Which solvable potential comes closest to a hybrid string potential for bottomonium?

In the continuum in three dimensions, H = −0.2∇² + V(r), in GeV and GeV⁻¹, for two quarks of mass 5, with V(r) = √(1.25 + 0.04r²) + 0.05/r. With n radial nodes, bound the levels (n = 0, ℓ = 0), (n = 0, ℓ = 1), (n = 1, ℓ = 0) and (n = 2, ℓ = 0) by pointwise comparison with solvable potentials. Errors, in brackets, are relative to the kinetic energy.

Bounds are rounded outwards (lower ones down, upper ones up). Errors and the gap come from the printed numbers.

Let U be V plus the centrifugal term. If U − W ≥ c everywhere, min–max puts each level above c plus W's level, and U − W ≤ c puts it below. Each c is proved in interval arithmetic, for rounded parameters. Only some of the forms tried are listed. On each side the last is the best, leaving aside any that barely improves on a simpler one. Errors are measured from the middle of the node count's interval.

For n = 0, ℓ = 0, U = √(1.25 + 0.04r²) + 0.05/r, and a validated node count gives 1.32117 < E < 1.32118, with a kinetic energy near 0.0776.
- The Pöschl–Teller form, W = 0.2[α²s(s − 1)/sinh²(αr) − α²b(b + 1) sech²(αr)], has the level 0.2[−α²(b − s − 2n)²] if b > s + 2n. With α = 0.067, s = 1 and b = 60.5: W = −3.34048935 sech²(0.067r) and U − W ≥ 4.4931, tightest at r ≈ 2.3 and 9.6. Adding 0.2[−(0.067·59.5)²] ≈ −3.17844 gives E ≥ 1.3146 (8.5%).
- The pseudoharmonic form, W = 0.2[s(s − 1)/r² + b²r²], has the level 0.2[b(4n + 2s + 1)]. With s = 1.11 and b = 0.275: W = 0.02442/r² + 0.015125r² and U − W ≤ 1.14669, tightest at r ≈ 1.1 and 3.0. Adding 0.2[0.275·3.22] ≈ 0.17710 gives E ≤ 1.3238 (3.4%).
The gap is 12%. This is how far the two best curves lie from U:
r | 0.62 | 1.3 | 2.2 | 3.2 | 4.3
probability inside r | 2% | 16% | 52% | 85% | 98%
Pöschl–Teller, below | 0.0472 | 0.0085 | 0.0001 | 0.0023 | 0.0069
pseudoharmonic, above | 0.0105 | 0.0004 | 0.0007 | 0.0001 | 0.0055

For n = 0, ℓ = 1, U = √(1.25 + 0.04r²) + 0.05/r + 0.4/r², and a validated node count gives 1.42431 < E < 1.42432, with a kinetic energy near 0.133.
- The Coulomb form, W = 0.2[s(s − 1)/r² − b/r], has the level 0.2[−b²/(2n + 2s)²]. With s = 2 and b = 2.94: W = 0.4/r² − 0.588/r and U − W ≥ 1.4779, tightest at r ≈ 2.7. Adding 0.2[−(2.94/4)²] ≈ −0.1080 gives E ≥ 1.369 (42%).
- Pöschl–Teller, with α = 0.075, s = 2 and b = 49.4: W = 0.00225/sinh²(0.075r) − 2.80098 sech²(0.075r) and U − W ≥ 3.95003, tightest at r ≈ 2.8. Adding 0.2[−(0.075·47.4)²] ≈ −2.52761 gives E ≥ 1.4224 (1.4%).
- Pseudoharmonic, with s = 2.04 and b = 0.275: W = 0.42432/r² + 0.015125r² and U − W ≤ 1.1467, tightest at r ≈ 1.1 and 3.0. Adding 0.2[0.275·5.08] ≈ 0.27940 gives E ≤ 1.4261 (1.3%).

For n = 1, ℓ = 0, U = √(1.25 + 0.04r²) + 0.05/r, and a validated node count gives 1.53513 < E < 1.53514, with a kinetic energy near 0.180.
- Pöschl–Teller, with α = 0.078, s = 1 and b = 46: W = −2.6307216 sech²(0.078r) and U − W ≥ 3.77727, tightest at r ≈ 3.1. Adding 0.2[−(0.078·43)²] ≈ −2.24986 gives E ≥ 1.5274 (4.3%).
- Pseudoharmonic, with s = 1.07 and b = 0.265: W = 0.01498/r² + 0.014045r² and U − W ≤ 1.16174, tightest at r ≈ 0.62 and 4.2. Adding 0.2[0.265·7.14] ≈ 0.37842 gives E ≤ 1.5402 (2.8%).

For n = 2, ℓ = 0, U = √(1.25 + 0.04r²) + 0.05/r, and a validated node count gives 1.73896 < E < 1.73897, with a kinetic energy near 0.271.
- Pöschl–Teller, with α = 0.077, s = 1 and b = 47.1: W = −2.686441758 sech²(0.077r) and U − W ≥ 3.83356, tightest at r ≈ 3.0 and 6.5. Adding 0.2[−(0.077·42.1)²] ≈ −2.10172 gives E ≥ 1.7318 (2.6%).
- Pseudoharmonic, with s = 1.05 and b = 0.257: W = 0.0105/r² + 0.0132098r² and U − W ≤ 1.1794, tightest at r ≈ 0.43 and 4.9. Adding 0.2[0.257·11.1] ≈ 0.5705 gives E ≤ 1.750 (4.1%).

By these comparisons, the step from (n = 0, ℓ = 1) up to (n = 1, ℓ = 0) is between 0.101 and 0.118, which proves their order.